34 electrons in a three-dimensional parabolic dot

N = 34 electrons have H = Σ½(pᵢ² + rᵢ²) + ΣV(rᵢⱼ) on ℝ³, in oscillator units, with V = 0.5/r for each of 561 pair distances r. This is Hooke's atom with ω = 4 in atomic units. E is the ground-state energy.

Bounds are rounded outwards (lower ones down, upper ones up), and the constants in the tangent and Onsager bounds in the safe direction. Gaps come from the printed numbers.

Filling shells gives 2 × 1.5 + 6 × 2.5 + 12 × 3.5 + 14 × 4.5 = 123 for V = 0, of which 121.5 is internal. Keeping fractions x of the internal kinetic energy and y of the trap leaves 121.5√(xy).

Tangent: convexity in r² gives 1/r ≥ 3/(2 × 3.25) − r²/(2 × 3.25³). Over 561 pairs that uses 34 × 0.5/3.25³ ≤ 0.49523 of the trap, so E ≥ 1.5 + 121.5√0.50477 + 420.75/3.25, at least 217.28.

Pairs: give them 0.1 of the kinetic energy and 0.56 of the trap, as 0.2p²/34 + 0.56r²/68 + 0.5/r each. Its levels are certified to be at least 0.2525 if even and 0.2538 if odd, and the Young diagram [2¹⁷] allows the most even pairs, (561 − 255)/2 = 153. So E ≥ 1.5 + 121.5√(0.9 × 0.44) + 153 × 0.2525 + 408 × 0.2538 ≥ 220.14. Giving them everything, as Hall and Post do, yields 202.10.

Onsager: centre a countercharge 34 on the centre of mass, ρ = 0, filling a ball of radius 3.15. Its potential is at least 51(1 − ρ²/29.7675)/3.15, and its self-energy is 693.6/3.15. Spreading each electron in a ball of radius 3.15/∛34 costs at most 0.9∛34/3.15. As field energy is positive, ΣV + 0.54390 × ½Σρᵢ² ≥ 0.5 × (330.285 − 31.471) up to rounding, so E ≥ 1.5 + 121.5√0.45610 + 149.407, at least 232.96.

From above, average the C(20, 14) determinants of least quanta at internal frequency Ω. By relative quanta q, with 1/r in units of √(Ω/2π):
q | pairs | ⟨1/r⟩ | product
0 | 13225/304 | 2 | 87.007
1 | 3789/19 | 4/3 | 265.895
2 | 5271/76 | 7/6 | 80.914
3 | 6225/38 | 1 | 163.816
4 | 10425/304 | 11/12 | 31.435
5 | 882/19 | 5/6 | 38.684
6 | 637/152 | 25/32 | 3.274
The sum is 671.025, so the energy is 1.5 + 60.75(Ω + 1/Ω) + 133.850√Ω, and Ω = 0.65 gives E ≤ 242.37.

Relative to the shift 242.37 − 123, the gaps are 21% for the tangent, 19% for pairs and 7.9% for Onsager, so 232.96 ≤ E ≤ 242.37.

For other N:
N | free | tangent point | tangent bound | radius | Onsager | Ω | upper
17 | 49.5 | 2.8 | 75.50 | 2.7 | 78.56 | 0.73 | 82.45
33 | 118.5 | 3.2 | 207.68 | 3.1 | 222.36 | 0.65 | 231.45
35 | 127.5 | 3.25 | 227.02 | 3.15 | 243.73 | 0.65 | 253.46
68 | 304 | 3.8 | 637.67 | 3.7 | 703.56 | 0.56 | 725.45